Ground-state bootstrap of a Kerr oscillator and one linear mode

Bosonic modes a and b have, with no cut-off on the number of quanta,
  H = a†²a² + 2a†a + b†b − 2(a†b + b†a).
Bound its lowest eigenvalue E₀ on both sides.

Bounds, including derived ones, are rounded outwards (lower ones down, upper ones up). Widths, growth factors and percentages come from the printed numbers, and keep two significant digits.

H conserves a†a + b†b. Means are taken in a ground state, averaged over all phase rotations that fix H and complex conjugation, so they are real. The equations of motion are
  [a, H] = 2a†a² + 2a − 2b
  [b, H] = −2a + b
Stationarity, ⟨[O, H]⟩ = 0, gives
  O = a†b: −2⟨a†b†a²⟩ − 2⟨a†a⟩ − ⟨b†a⟩ + 2⟨b†b⟩ = 0
No operator lowers the ground energy, so ⟨O†[H, O]⟩ ≥ 0:
  O = a: −2⟨a†²a²⟩ − 2⟨a†a⟩ + 2⟨b†a⟩ ≥ 0
  O = a†: 2⟨a†²a²⟩ + 6⟨a†a⟩ − 2⟨b†a⟩ + 2 ≥ 0
  O = b: 2⟨b†a⟩ − ⟨b†b⟩ ≥ 0
  O = b†: −2⟨b†a⟩ + ⟨b†b⟩ + 1 ≥ 0
  O = a†a: 2⟨b†a⟩ ≥ 0
  O = a†b: 2⟨a†²b†a²b⟩ + 2⟨a†b†a²⟩ + 5⟨a†b†ab⟩ − 2⟨b†²ab⟩ + 2⟨b†a⟩ + ⟨b†b⟩ ≥ 0

A product of two consecutive integers is nonnegative, so it may be subtracted:
  H − 0.995(a†a − 1)(a†a − 2) − 0.005(a†a − 2)(a†a − 3) = 4.01a†a − 2(a†b + b†a) + b†b − 2.02
This equals −2.02 + v†Gv, where the positive pivots of G's Gaussian elimination show that it is a sum of squares:
  v = (b, a), G = [1, −2; −2, 4.01], pivots ≈ 1.0, 0.010
So E₀ ≥ −2.02. With squares only, the optimum has ⟨(a†a − 1)(a†a − 2)⟩ = −0.25, which no whole number of quanta allows. Imposing (a†a − 1)(a†a − 2) ≥ 0 and (a†a − 2)(a†a − 3) ≥ 0, chosen near the mean number of quanta that diagonalization gives, closes 27% of its distance from the best upper bound found below.

By themselves, squares O†O with O above weight 2 add nothing, since their leading terms can't cancel. They count in the rows that impose both ⟨O†O⟩ ≥ 0 and ⟨O†[H, O]⟩ ≥ 0, which do not use the products. The weights are 1 for a and 2 for b. The table has the least and greatest ⟨H⟩ that the constraints allow, for all O up to a weight, from exactly checked semidefinite duals. The width between them is relative to 0.322, the best upper bound's gain over the best coherent state, whose energy is about −1.

constraints | free moments | lower | upper | width | seconds
squares only | 4 | −2.251 | none | — | 0.02
squares and such products | 4 | −2.001 | none | — | 0.02
both, weight 2 | 5 | −2.251 | −0.499 | 5.4 | 0.05
both, weight 3 | 9 | −1.792 | −0.687 | 3.4 | 0.4
both, weight 4 | 14 | −1.3254 | −0.968 | 1.1 | 0.1
both, weight 5 | 19 | −1.3253 | −1.241 | 0.26 | 0.3
both, weight 6 | 26 | −1.3253 | −1.3193 | 0.019 | 0.7
both, weight 7 | 33 | −1.32274 | −1.3193 | 0.011 | 1

A trial state with 30 oscillator states a mode gives E₀ ≤ −1.32227. With constraints left out at weight 6, each bound's distance from the opposite end of the best interval, [−1.32274, −1.32227], grows by the factor in brackets:

restriction | lower | upper
O above weight 2 only annihilates | −2.199 (×290) | −0.499 (×240)
O above weight 2 has at most one creation operator | −1.3253 (×1.0) | −0.585 (×210)
no O above weight 2 mixes modes | −1.387 (×21) | −0.799 (×150)
⟨O†[H, O]⟩ ≥ 0 only to weight 5, stationarity kept | −1.3253 (×1.0) | −1.306 (×4.9)
⟨O†O⟩ only to weight 5 | −1.3253 (×1.0) | −1.3193 (×1.0)

With ⟨H⟩ at most the trial state's energy, the constraints bound other means, beside uncertified values.

mean of | certified at weight 6 | an optimum with squares only
a†a | [1.156, 1.241] | 1.50
b†b | [4.13, 4.76] | 6.00
a†²a² | [0.89, 1.06] | 0.75
a†b + b†a | [4.32, 4.81] | 6.00
a†b†ab | [4.0, 5.2] | not fixed

The best coherent state, rounded to a = 1 and b = 2, gives E₀ ≤ −1.000. On the Fock states |0, 6⟩, |1, 5⟩, |2, 4⟩, |3, 3⟩, |4, 2⟩,
  H = [6, −2√6, 0, 0, 0; −2√6, 7, −2√10, 0, 0; 0, −2√10, 10, −4√3, 0; 0, 0, −4√3, 15, −4√3; 0, 0, 0, −4√3, 22],
and the vector (0.67, 1, 0.8, 0.39, 0.11) gives E₀ ≤ −1.3139. The ratio ⟨a†²a²⟩/⟨a†a⟩² is in [0.57, 0.80], so the number distribution is narrower than Poisson's.